Bound states of a waveguide junction with three leads

· · A · B · · · ↑
· · C · D E F G H
← I J K L M N · ↓
· O · P · Q · · ·

The lettered columns are 3, 5, 3, 5, 5, 5, 5 and 5 wide, and the rows, from the top, 3, 3, 3 and 4 high. Each arrow continues its row or column to infinity. With hard walls, bound the eigenvalues λₙ of −∇² below the continuum.

Bounds are rounded outwards (lower ones down, upper ones up). Gaps and binding energies come from the printed numbers.

The leads are 3 and 5 wide, so the continuum's edge is π²/25 = 0.3947842. Hersch's method gives each shared border its own number p, and adds p∫ψ² over that border to the energy on one side and −p∫ψ² on the other, which changes nothing in total. Each piece then separates into intervals with these Robin coefficients at their ends (∞ at walls), and λ₁ is at least the lowest piece's level. The table gives each interval's two coefficients and its ground state, with rounded constants and coordinates measured within the piece, and adds up the exact levels, each rounded down.

piece | x ends: ground state | y ends: ground state | level ≥
A | (∞, ∞): sin(πx/5) | (−0.48, ∞): sinh(0.400(3−y)) | 0.394 − 0.161 = 0.233
B | (∞, ∞): sin(πx/5) | (−0.48, ∞): sinh(0.400(3−y)) | 0.394 − 0.161 = 0.233
C | (∞, ∞): sin(πx/5) | (−0.41, 0.48): sinh(0.404(3−y) + 1.2) | 0.394 − 0.164 = 0.230
D | (∞, 0.04): sin(0.338x) | (0.01, 0.48): cos(0.332y − 0.030) | 0.114 + 0.110 = 0.224
E | (−0.04, 0.16): cos(0.121x + 0.32) | (−0.09, ∞): sin(0.459(3−y)) | 0.014 + 0.210 = 0.224
F | (−0.16, 0.93): sin(0.0477(5−x) + 0.051) | (−0.07, ∞): sin(0.475(3−y)) | 0.002 + 0.225 = 0.227
G | (−0.93, 0.2): cosh(0.930(5−x) + 0.22) | (∞, ∞): sin(πy/3) | −0.866 + 1.096 = 0.230
H | (−0.2, ∞): (5−x) | (0.41, 0.41): cos(0.475y − 0.71) | 0.225
I | (0.93, −0.65): sinh(0.645x + 0.86) | (0.93, ∞): sin(0.809(3−y)) | −0.417 + 0.653 = 0.236
J | (0.65, −0.51): sinh(0.509x + 1.1) | (∞, 0.41): sin(0.700y) | −0.260 + 0.490 = 0.230
K | (0.51, −0.65): cosh(0.653x + 1.0) | (0.93, ∞): sin(0.809(3−y)) | −0.427 + 0.653 = 0.226
L | (0.65, −0.23): sinh(0.199x + 0.32) | (∞, −0.01): sin(0.517y) | −0.040 + 0.267 = 0.227
M | (0.23, 0.33): cos(0.298x − 0.66) | (0.44, 0.09): cos(0.370y − 0.87) | 0.089 + 0.136 = 0.225
N | (−0.33, ∞): sinh(0.298(5−x)) | (∞, 0.07): sin(0.565y) | −0.089 + 0.318 = 0.229
O | (∞, ∞): sin(πx/3) | (∞, −0.93): sinh(0.929y) | 1.096 − 0.863 = 0.233
P | (∞, ∞): sin(πx/3) | (∞, −0.93): sinh(0.929y) | 1.096 − 0.863 = 0.233
Q | (∞, ∞): sin(πx/5) | (∞, −0.44): sinh(0.407y) | 0.394 − 0.167 = 0.227

The lead at I, with p = −0.93, has π²/9 − 0.93² ≥ 0.231 and the leads at H, with p = −0.41, have π²/25 − 0.41² ≥ 0.226. So λ₁ ≥ 0.224.

Cutting off a lead 1.5 widths down with a Robin wall of coefficient κ leaves a tail that costs at least its threshold minus κ². So λₙ is at least the smaller of that and the cut region's n-th level, which finite elements bound by Lehmann–Goerisch. The same functions, with tails that decay at the rate κ, give upper bounds. Binding is the edge minus the upper bound.

n | widest lead's κ | lower | upper | binding/edge | gap/binding
1 | 0.3836 | 0.247539 | 0.247544 | 37.3% | 0.0034%
2 | 0.1133 | 0.381908 | 0.381921 | 3.26% | 0.10%
3 | 0.09972 | 0.384820 | 0.384833 | 2.52% | 0.13%

Neumann cuts at the arrows' tails (Robin ones in narrower leads) leave level 4 at or above 0.4780, so exactly three levels lie below the edge. The maps give the trial probabilities in percent (uncertified), with the sign of ψ, or ± where both signs matter.

n = 1, with under 1% in the leads:
 · <1  ·  1  ·  ·  ·  ·
 · <1  · 13 22  5 <1 <1
<1 <1 <1 10 38  6  ·  ·
<1  · <1  ·  5  ·  ·  ·

n = 2, with 71% in the leads:
  ·  <1   ·  <1   ·   ·   ·   ·
  ·  <1   ·  <1  <1  <1  +1 +28
 <1  <1  <1  <1  <1  <1   ·   ·
 <1   ·  <1   ·  <1   ·   ·   ·

n = 3, with under 1% in the leads:
  ·  <1   ·  +5   ·   ·   ·   ·
  ·  <1   · +32  ±8 −13  <1  <1
 <1  <1  <1 +16 ±11 −14   ·   ·
 <1   ·  <1   ·  −1   ·   ·   ·